A ring of 15 squares around 1/10 of a flux quantum

· A B C D E
· F ○ ○ G ·
H I ○ ○ J ·
K L M N O ·

A flux f = 1/10 threads the hole ○, and the lettered unit squares are field-free, with Neumann walls. Bound the lowest eigenvalue λ₁ of the continuum magnetic Laplacian.

Bounds, including those on the difference between two levels, are rounded outwards (lower ones down, upper ones up). Gaps and that difference come from the printed bounds.

For an upper bound, let ψ have constant modulus, and let its phase change only across the strips from the hole to the outside: B, C, F, G, J, M and N of length 1; HI of length 2. They add like resistors, to Σ1/length = 15/2, so λ₁ ≤ (π/5)²/(15×15/2) ≤ 0.00351.

From below, split ψ into its means on the squares and a remainder, which costs at least π². That gives 1/λ₁ ≤ 1/a + 1/π², where a is the lowest level of the squares' graph Laplacian, with the phase π/5 on LM. Less 0.00223, that matrix has these Gaussian pivots:

square | neighbours | diagonal | pivot
A | B F | 1.99777 | 1.998
B | A C | 1.99777 | 1.497
C | B D | 1.99777 | 1.330
D | C E G | 2.99777 | 2.246
E | D | 0.99777 | 0.552
F | A I | 1.99777 | 1.195
G | D J | 1.99777 | 1.159
H | I K | 1.99777 | 1.998
I | F H L | 2.99777 | 1.636
J | G O | 1.99777 | 1.122
K | H L | 1.99777 | 1.342
L | I K M | 2.99777 | 1.102
M | L N | 1.99777 | 1.090
N | M O | 1.99777 | 1.080
O | J N | 1.99777 | 0.00011

All 15 are positive, so a > 0.00223 and λ₁ ≥ 0.00222. On Crouzeix–Raviart triangles of diameter h:

h | edges | Liu's bound | linear Ritz | gap/Ritz | time
1 | 104 | 0.00243 | 0.00292 | 17% | 20 ms
1/2 | 388 | 0.00255 | 0.00275 | 7.3% | 20 ms
1/4 | 1496 | 0.002605 | 0.002682 | 2.9% | 40 ms
1/8 | 5872 | 0.002627 | 0.002658 | 1.2% | 0.2 s

Given Liu's bound on a higher level, Lehmann–Goerisch with quartic elements encloses two.

f | graph bound | given | λ₁ | λ₂ | strips' bound
1/16 | 0.000873 | λ₃ ≥ 0.332 | 0.001032 to 0.001033 | 0.1926 to 0.1927 | π²/7200 ≤ 0.00138
1/10 | 0.00222 | λ₃ ≥ 0.341 | 0.002642 to 0.002643 | 0.1846 to 0.1847 | 2π²/5625 ≤ 0.00351
1/8 | 0.00348 | λ₃ ≥ 0.349 | 0.004125 to 0.004126 | 0.1781 to 0.1782 | π²/1800 ≤ 0.00549
1/4 | 0.0138 | λ₃ ≥ 0.4 | 0.01641 to 0.01642 | 0.1392 to 0.1393 | π²/450 ≤ 0.0220
3/8 | 0.0308 | λ₃ ≥ 0.454 | 0.03649 to 0.03651 | 0.1001 to 0.1002 | π²/200 ≤ 0.0494
7/16 | 0.0413 | λ₃ ≥ 0.477 | 0.04901 to 0.04902 | 0.08261 to 0.08262 | 49π²/7200 ≤ 0.0672
1/2 | 0.0496 | λ₃ ≥ 0.487 | 0.05897 to 0.05898 | 0.07097 to 0.07098 | 2π²/225 ≤ 0.0878

At f = 1/2 they avoid crossing by 0.0119 to 0.0121, and the lower quartic state has these probabilities, in percent and uncertified:

   ·  8.7  5.8  2.6  0.8  0.7
   · 10.9    ○    ○  0.1    ·
13.8 12.6    ○    ○  0.8    ·
13.9 12.3  9.1  5.2  2.7    ·